Temple and Schur bounds for Fe₄ as a cubane

All 4 sites are Fe³⁺ (s = 5/2). H = Σ J Sᵢ·Sⱼ over 6 bonds (model values, cm⁻¹):
J = 45 on 2–4
J = 44 on 1–2
J = 40 on 1–3, 1–4, 2–3, 3–4
Bound E(S), the lowest energy of total spin S, and find the ground state's spin.

Bounds are rounded outwards (lower ones down, upper ones up), and the squared elements w and the terms of Schur's sum are rounded up. Errors and differences come from the printed numbers.

With S(…) summing spins, H is H₀ = 40 S₁·S₄ + 44 S(1,4)·S₂ + 40 S(1,2,4)·S₃ plus V = S₂·S₄. If S(1,4) and S(1,2,4) have spins a and b, H₀ has Kambe's levels ε = −2 a(a+1) + 2 b(b+1) + 20 S(S+1) − 717.5. Also S₂·S₄ ≥ −(5/2)×(5/2 + 1) = −8.75.

By Weyl, a sector's nth level is at least its nth ε − 8.75; ρ is this bound for n = 2. Its first Kambe state has ⟨H⟩ = η ≥ E, where each bond of V adds J × projection factors × the dot product of the groups it joins. V's squared elements w to other states follow from 6j symbols, and only nonzero ones are listed. Temple gives E ≥ η − Σw/(ρ − η) if η < ρ. The Schur complement gives E ≥ L if L < ρ and Σ w/(ε − 8.75 − L) ≤ η − L.

S = 0, 6 multiplets: (a, b) = (5, 5/2) at ε = −760, (4, 5/2) at −740, (3, 5/2) at −724, (2, 5/2) at −712, …
  η = −760 + 1×(1/2)×(−15) = −767.5, and ρ = −748.75.
  To (4, 5/2) at −740: w < 1.91
  Temple: E ≥ −767.5 − 1.91/18.75 ≥ −767.6019.
  Schur: L = −767.6014 works, as 1.91/18.8514 ≤ 0.10132 ≤ 0.1014.

S = 1, 15 multiplets: (a, b) = (5, 5/2) at ε = −720, (4, 3/2) at −710, (5, 7/2) at −706, (4, 5/2) at −700, …
  η = −720 + 1×(1/2)×(−15) = −727.5, and ρ = −718.75.
  To (4, 5/2) at −700: w < 1.91
  Temple: E ≥ −727.5 − 1.91/8.75 ≥ −727.7183.
  Schur: L = −727.6014 works, as 1.91/18.8514 ≤ 0.10132 ≤ 0.1014.

Diagonalization certifies −767.585150 ≤ E(0) ≤ −767.585149. Errors from that upper end, relative to η − E ≈ −767.5 + 767.585149 = 0.085149, with Schur and Ritz keeping the lowest Kambe states exactly:
  Weyl: ≥ −768.75 (1368%)
  Temple: ≥ −767.6019 (20%)
  1 state: ≥ −767.6014 (19%), ≤ −767.5 (100%)
  2 states: ≥ −767.585245 (0.11%), ≤ −767.58455 (0.70%)
  3 states: ≥ −767.585151 (<0.01%), ≤ −767.585146 (<0.01%)
Second-order perturbation theory, −767.5 − 1.91/20 ≈ −767.5955, is too low by 12% of η − E.

For other spins Weyl gives E(2) ≥ −648.75 from (5, 5/2), E(3) ≥ −528.75 from (5, 5/2), E(4) ≥ −368.75 from (5, 5/2), and no less for the rest. So S = 0 is lowest, by between −727.6014 + 767.585149 = 39.983749 and −727.5 + 767.58515 = 40.08515 cm⁻¹.